Bazley's bounds for two anyons with statistics parameter 1/3 in a trap, with van der Waals repulsion

Two anyons in a plane gain the phase exp(iπα), α = 1/3, on exchange, and their wavefunction vanishes at contact. They have H = ½(p₁² + p₂² + r₁² + r₂²) + V in oscillator units, with V = 20/r⁶ at distance r. E is the lowest level with relative angular momentum α and an unexcited centre of mass.

Bounds are rounded outwards (lower ones down, upper ones up). Gaps come from the printed numbers.

Write the state as f(r) times the free r^(1/3) exp(−r²/4). On f, H = 7/3 + K + V, and means ⟨…⟩ have the weight r^(5/3) exp(−r²/2). Here Krᵏ = k rᵏ − k(k + 2/3) rᵏ⁻², so Kr² = −16/3 + 2r². ⟨Krᵏ⟩ = 0 gives ⟨r²⟩ = 8/3, ⟨r⁴⟩ = 112/9, ⟨r⁶⟩ = 2240/27, ⟨r⁸⟩ = 58240/81 and ⟨r¹⁰⟩ = 1863680/243.

K has eigenfunctions f₀ = 1 and f₁ = 1 − (3/8)r², at 0 and 2, and ⟨f₁²⟩ = ⟨1 − (3/4)r² + (9/64)r⁴⟩ = 1 − 2 + 7/4 = 3/4. If P projects on the first n, Schwarz's inequality gives Bazley's V ≥ P(PV⁻¹P)⁻¹P. K plus this smaller operator is an n × n matrix with all other levels untouched, so its levels are lower bounds. V⁻¹ = r⁶/20 needs
⟨f₀|r⁶|f₀⟩ = ⟨r⁶⟩ = 2240/27
⟨f₀|r⁶|f₁⟩ = ⟨r⁶ − (3/8)r⁸⟩ = 2240/27 − 7280/27 = −560/3
⟨f₁|r⁶|f₁⟩ = ⟨r⁶ − (3/4)r⁸ + (9/64)r¹⁰⟩ = 2240/27 − 14560/27 + 29120/27 = 5600/9.
Normalized, V⁻¹ ≈ [[4.148, −10.78], [−10.78, 41.48]], which is inverted before rounding.
n = 1 gives the level 20/(2240/27) ≈ 0.241 < 2, so E − 7/3 ≥ 0.241.
For n = 2, inverting and adding K gives [[0.7418, 0.1927], [0.1927, 2.0742]], with lowest eigenvalue 1.408 − √(0.6662² + 0.1927²) ≈ 0.714 < 4, so E − 7/3 ≥ 0.714.

Against the weight's r^(5/3), ⟨r⁻⁶⟩ diverges, so first-order theory gives no upper bound. Here are the bounds on E − 7/3, with gaps relative to V's shift of this level, about 1.40.
n | lower | below the final upper bound
1 | 0.241 | 83%
2 | 0.714 | 49%
4 | 1.309 | 6.3%
8 | 1.350 | 3.4%
16 | 1.382 | 1.1%
32 | 1.39599 | 0.066%
Inner projections and Rayleigh–Ritz on 24 powers of r, odd ones included and the trial ones starting at r² (0.23 s), give 1.396847 ≤ E − 7/3 ≤ 1.396911. Altogether 3.730180 ≤ E ≤ 3.730245.